A one-dimensional cluster A₂B with contact forces

The real line holds two bosons A of mass 5 and one particle B of mass 1. H = Σpᵢ²/2mᵢ + Σgᵢⱼδ(xᵢ − xⱼ) over three pairs (ħ = 1), where g(AA) = −1 and g(AB) = −4. Is A₂B stable, and where is the bottom E of its spectrum?

Decimal bounds, including those on the margin of stability, are rounded outwards (lower ones down, upper ones up). Percentages come from the printed bounds.

A pair of reduced mass μ has the cusp exp(−κ|x|), with κ = −μg: κ(AA) = 1 × 5/2 = 5/2 and κ(AB) = 4 × 5/6 = 10/3. So A₂ is bound at −½ × 5/2 × 1 = −5/4 and AB is bound at −½ × 10/3 × 4 = −20/3.

Hall–Post: the internal kinetic energy is the sum of the pairs' relative ones with weights (mᵢ + mⱼ)/11, and each weight divides that pair's energy. That gives E ≥ −(5/4)/(10/11) − 2 × (20/3)/(6/11) = −1859/72 ≥ −25.8195.

Barta: E is at least the least Hψ/ψ of any positive ψ. The product ψ of the three cusps cancels every δ, and decays in each gap at the rate a = Σκ of the pairs spanning it. With vᵢ = −∂ᵢ ln ψ/mᵢ, the two orderings up to reflection have
ordering | a | v | Hψ/ψ = −Σ½mv² | probability
AAB | 35/6, 20/3 | −7/6, −1/6, 20/3 | −245/72 − 5/72 − 200/9 = −925/36 | 7/11
ABA | 35/6, 35/6 | −7/6, 0, 7/6 | −245/72 − 245/72 = −245/36 | 4/11
The least value, in AAB, proves E ≥ −925/36 ≥ −25.6945. The probabilities go as 1/Πa, halved for ABA with no separate mirror image, and averaging gives E ≤ −2485/132 ≤ −18.8257.

The v need not be a gradient. Squaring ∂ᵢ + mᵢvᵢ proves E ≥ −max Σ½mv² whenever the separation speeds of two neighbours, before and after their exchange, add up to at least −2g: 2 for AA and 8 for AB. The optimum rounds to this, with v reversed and negated in mirror images.
ordering | v | Σ½mv²
AAB | −1.09, −0.09, 5.89 | 20.33655
ABA | −2.02, 0, 2.02 | 20.402
In AAB, for instance, AA has 2 × 1 = 2 and AB has 5.98 + 2.02 = 8 with ABA. Hence E ≥ −20.402.

For an upper bound, let the rate in a gap depend freely on the two groups that it separates: a = 7 for A–AB and 6.1 for B–A₂.
ordering | probability | v | Σ½mv² | contacts Σga
AAB | 0.6965 | −1.4, 0.18, 6.1 | 23.59 | −7 − 24.4 = −31.4
ABA | 0.3035 | −1.4, 0, 1.4 | 9.800 | −28 − 28 = −56
The unrounded entries give E ≤ −19.4634, and sums of 3, 8 and 24 such functions, with identical particles told apart and then symmetrized, give −19.6232, −19.6877 and −19.6991 (0.63 s).

Against E ≤ −19.6991, relative gaps are 31% for Hall–Post, 30% for Barta and 3.3% for the unrounded v, whose bound is −20.3514 (5 ms). Uncertified, the optimum's multipliers (and the trial state) give probability 0.774 (0.719) to AAB and 0.226 (0.281) to ABA, while ⟨δ⟩ is 4.22 (4.73) for AA and 4.56 (4.33) for AB.

Thresholds are −20/3 for A + AB and −5/4 for B + A₂. So A₂B is stable, by at least 13.0324 and at most 13.6848, against A + AB.